Delsarte–Yudin bounds for 11 particles on the sphere S⁴ with the long-range repulsion −r³

N = 11 classical particles lie on the unit sphere in ℝ⁵, and r is the chord between two. The energy E sums −r³ over all 55 pairs, and E₀ is its minimum. Particles may coincide.

Bounds, including those on the energy's second difference in N, are rounded outwards (lower ones down, upper ones up) after allowing for numerical error, which can move even a round value. Gaps and the slack on the trial come from the printed bounds.

With t = x·y = 1 − r²/2, a pair has f(t) = −(2 − 2t)^(3/2). The zonal polynomials of S⁴ are P₁ = t, P₂ = (5t² − 1)/4, P₃ = (7t³ − 3t)/4, P₄ = (21t⁴ − 14t² + 1)/8, P₅ = (33t⁵ − 30t³ + 5t)/8, … By the addition theorem, each structure factor S_k = 1 + (2/11) Σ_pairs P_k(t) is a sum of squares. For h = Σ c_k P_k,
E = 60.5 c₀ − 5.5 h(1) + Σ_pairs (f − h) + 5.5 Σ_(k≥1) c_k S_k,
so E₀ ≥ 60.5 c₀ − 5.5 h(1) if h ≤ f and c₁, c₂, … ≥ 0. Numerically f = −3.05 + 4.16 P₁ − 0.895 P₂ − 0.128 P₃ − 0.0414 P₄ − 0.0180 P₅ − 0.00924 P₆ + … The negative P₂ term rules out h = f.

Linear programs find h, and interval arithmetic proves h ≤ f. The dual optimum (uncertified) gives a particle w partners at each contact point t, and its first negative S_k shows the least degree worth trying next.
degree | t (w) with w ≥ 0.01 | f(t) | lower bound | next S_k ≤ −0.002 (k ≤ 20) | seconds
1 | −1 (5.5), 1 (4.5) | −8, 0 | −242.01 | – | 0.01

The best of 300 descents puts the particles on 2 sites, to within r = 0.02: 1 site holding 6 and 1 site holding 5. Pairs of sites lie at t = −1 (×1). Its S_k start 0.091, 11, 0.091, 11, 0.091, 11. Its verified energy gives −242.01 ≤ E₀ ≤ −239.99. Random positions average −167.62, so the correlation energy (the amount that the upper bound saves) is 72.37. Relative to the correlation energy, the gap is 2.8% at degree 1.

A short certificate is exactly
h = −4.001 + 4 P₁,
with h ≤ f proved on 14 subintervals. It has h(1) = −0.001 against f(1) = 0, so E₀ ≥ −242.06. Its slack on the trial is 2.07. From unrounded values, S₁ supplies 97.3% of that. The table shares out the rest, assigning the trial's pairs to the nearest local minimum of f − h.
t | P₁ | f | h | pairs | share of slack
−1 | −1 | −8.000 | −8.001 | 30 | 1.5%
1 | 1 | 0 | −0.001 | 25 | 1.2%

The same h gives E₀ ≥ −2.0005N² + 0.0005N for every N.
N | lower | trial's sites × occupancy | upper
9 | −162.04 | 1×5 + 1×4 | −159.99
10 | −200.0450 | 2×5 | −199.9999
11 | −242.06 | 1×6 + 1×5 | −239.99
12 | −288.0660 | 2×6 | −287.9999
13 | −338.08 | 1×7 + 1×6 | −335.99
With the best bounds for 11, this puts E₀(12) − 2E₀(11) + E₀(10) between −8.2 and −3.9.

Must particles come close? If all pairs have r ≥ r₀, h ≤ f is only needed there, and degree 20 gives E ≥ −241.82 for r₀ = 0.05, E ≥ −241.29 for r₀ = 0.1 and E ≥ −239.24 for r₀ = 0.2. The last exceeds the upper bound, so every ground state has a pair with r < 0.2.